16 spin-polarized electrons on Haldane's sphere at 2l = 30 with Coulomb repulsion in graphene's n = 1 level

N = 16 spin-polarized electrons share the 31 orbitals of one Landau level on a sphere, a finite shell with l = 15. That is the value 2l = 2 N − 2 of the composite-fermion liquid ν = 1/2 state. With n_m the number of pairs of angular momentum 2l − m (m odd), and Haldane's pseudopotentials V_m as coefficients,
H = 0.5259 n₁ + 0.3194 n₃ + 0.2487 n₅ + 0.2134 n₇ + 0.1916 n₉ + 0.1767 n₁₁ + 0.1658 n₁₃ + 0.1576 n₁₅ + 0.1514 n₁₇ + 0.1466 n₁₉ + 0.1428 n₂₁ + 0.14 n₂₃ + 0.138 n₂₅ + 0.1366 n₂₇ + 0.1359 n₂₉.
These are the rounded values for 1/r (in units of e²/εℓ) in graphene's n = 1 level (equal parts of n = 0 and n = 1), with r the chord in magnetic lengths ℓ and radius √(29/2). There is no neutralizing background. Bound the ground-state energy E.

Bounds are rounded outwards (lower ones down, upper ones up), and the certificate's constant down. Gaps come from the printed numbers.

The 15 numbers n_m ≥ 0 sum to 120. Spread evenly over the pair states they give 28.976, the mean energy of all 3.0×10⁸ states. The occupations 0111100000011111111000000011110 of the L_z orbitals give E ≤ 27.641. An unrestricted determinant (0.6 s) gives E ≤ 27.496. Gaps to the best upper bound are given as shares of the 1.480 gained below that mean.

Minimizing ⟨H⟩ over mean n_m, under conditions that every state obeys, bounds E from below. The rank-k density multipole has the square G_k = 16 + 2 Σ R_k(m) n_m ≥ 0, where the 6j symbol in R_k(m) = 31(−1)^m{15 15 30−m; 15 15 k} makes it a polynomial in x = (30 − m)(31 − m)/480 − 1: R₁ = x, R₂ = (480 x² + x − 160)/319. The 15 holes form h_m = n_m − (1/31) w_m ≥ 0 pairs in a channel of w_m states, so n₁ ≥ 59/31, n₃ ≥ 55/31, n₅ ≥ 51/31 and so on.
With G₁ alone, the minimum 22.686 has n₉ ≈ 99.51 and n₁₁ = 840/41, where R₁ ≈ −0.038, −0.208 and G₁ = 0. Dually, with rounded multipliers, every V_m ≥ 0.1948 + 0.0872 R₁, and Σ R_k n_m ≥ −8, so E ≥ 120·0.1948 − 8·0.0872 ≥ 22.678.
With G₁ and G₂ alone, the minimum 24.629 has n₅ ≈ 36.31, n₇ ≈ 54.53 and n₂₉ ≈ 29.16, where R₂ ≈ −0.312, −0.467, 0.988 and G₁ = G₂ = 0. Dually, again with rounded multipliers, every V_m ≥ 0.2175 + 0.1334 R₁ + 0.0518 R₂, so E ≥ 120·0.2175 − 8·0.1852 ≥ 24.618.
With G₁, …, G₃ alone, the minimum 25.888 has n₃ ≈ 21.86, n₅ ≈ 41.78, n₁₇ ≈ 52.72 and n₁₉ ≈ 3.63, where R₃ ≈ −0.388, −0.426, 0.337, 0.139 and G₁ = G₂ = G₃ = 0.
With G₁, …, G₄ alone, the minimum 26.263 has n₃ ≈ 36.61, n₅ ≈ 14.38, n₁₃ ≈ 46.96, n₁₅ ≈ 9.77 and n₂₉ ≈ 12.28, where R₄ ≈ −0.403, −0.042, −0.034, −0.286, 0.958 and G₁ = G₂ = G₃ = G₄ = 0.
Each row gives the bound, and the multipole that its minimum violates most, both from unrounded n_m.
conditions | E ≥ | gap | worst multipole | time
G_k, k ≤ 1 | 22.686 | 325% | G₂ = −101 | <1 ms
G_k, k ≤ 2 | 24.629 | 194% | G₃ = −96 | 1 ms
G_k, k ≤ 3 | 25.888 | 109% | G₄ = −53 | 2 ms
G_k, k ≤ 4 | 26.263 | 83% | G₅ = −40 | 2 ms
G_k, k ≤ 5 | 26.427 | 72% | G₁₃ = −22 | 3 ms
G_k, k ≤ 6 | 26.444 | 71% | G₉ = −15 | 4 ms
G_k, k ≤ 8 | 26.444 | 71% | G₉ = −15 | 5 ms
G_k, k ≤ 10 | 26.445 | 71% | G₁₃ = −22 | 6 ms
G_k, k ≤ 12 | 26.452 | 71% | G₁₃ = −25 | 10 ms
G_k, k ≤ 16 | 26.551 | 64% | G₂₂ = −1.3 | 20 ms
G_k, k ≤ 20 | 26.551 | 64% | G₂₂ = −1.3 | 40 ms
G_k, k ≤ 28 | 26.552 | 64% | all ≥ 0 | 50 ms
all G_k, holes | 26.553 | 64% | all ≥ 0 | 80 ms
Onsager's choice, subtracting the potential's own multipole expansion, gives 26.431 (gap 72%).

A rounded certificate for the full linear program subtracts
0.113 G₁ + 0.0827 G₂ + 0.0496 G₃ + 0.0225 G₄ + 0.0063 G₅ + 0.0026 G₁₁ + 0.0056 G₁₂ + 0.0082 G₁₃ + 0.0072 G₁₄ + 0.0036 G₁₅ + 0.0009 h₁₅ + 0.0008 h₁₉ + 0.0035 h₂₉
from H, leaving the constant −4.818968 and pair energies ≥ 0.261382. So E ≥ 120·0.261382 − 4.818968 ≥ 26.546. The best trial state's excess of 0.950 over that sits, by unrounded values, in G₃ (24%), G₂ (23%), G₄ (16%), G₁ (11%), G₅ (6%) and G₁₃ (5%), with the other 15% in smaller terms. The unrounded certificate, which isn't printed, proves the stronger 26.553.

For cubic O, O†O + OO† has no three-body part, so it constrains the n_m too. Its positivity for O = a†a†a† (T1: 41 blocks up to 5×5, 0.1 s) gives 26.828 (gap 45%). Adding O = a†a†a (T2: 45 blocks up to 15×15, 0.4 s) gives 26.960 (gap 36%). In all, 26.960 ≤ E ≤ 27.496, with the lower bound from the run with T2, whose own certificate isn't printed.

The mean n_m for m ≤ 19 at each optimum, and the structure factor from all the unrounded n_m (uncertified):
m | x | spread evenly | linear program | + T1, T2 | best trial
1 | 0.81 | 15.23 | 2.65 | 6.38 | 9.51
3 | 0.58 | 14.19 | 32.34 | 22.66 | 18.04
5 | 0.35 | 13.16 | 8.69 | 13.56 | 14.26
7 | 0.15 | 12.13 | 2.01 | 8.86 | 10.10
9 | −0.04 | 11.10 | 16.81 | 10.26 | 10.53
11 | −0.21 | 10.06 | 11.09 | 11.80 | 11.59
13 | −0.36 | 9.03 | 15.62 | 10.94 | 10.61
15 | −0.50 | 8.00 | 1.00 | 8.88 | 8.37
17 | −0.62 | 6.97 | 11.63 | 6.72 | 6.44
19 | −0.73 | 5.94 | 0.74 | 5.30 | 5.49
G_k/16 for k = 1, …, 12, linear program: 0, 0, 0, 0, 0, 1.44, 2.69, 1.84, 0.66, 0.18, 0, 0.
+ T1, T2: 0.00, 0.04, 0.12, 0.24, 0.42, 1.46, 1.51, 1.04, 0.73, 0.51, 0.37, 0.27.
Best trial: 0.06, 0.16, 0.29, 0.42, 0.53, 1.04, 1.18, 0.69, 0.64, 0.57, 0.50, 0.43.

Adding ⟨H⟩ ≤ 27.496 and extremizing each quantity proves that every ground state has 6.33 ≤ ⟨n₁⟩ ≤ 11.82, 8.19 ≤ ⟨n₃⟩ ≤ 23.88, 1.81 ≤ ⟨G₇⟩ ≤ 37.63 and G₁ ≤ 5.02. As L(L + 1) = 240 G₁, its angular momentum is L ≤ 34, out of a possible 120.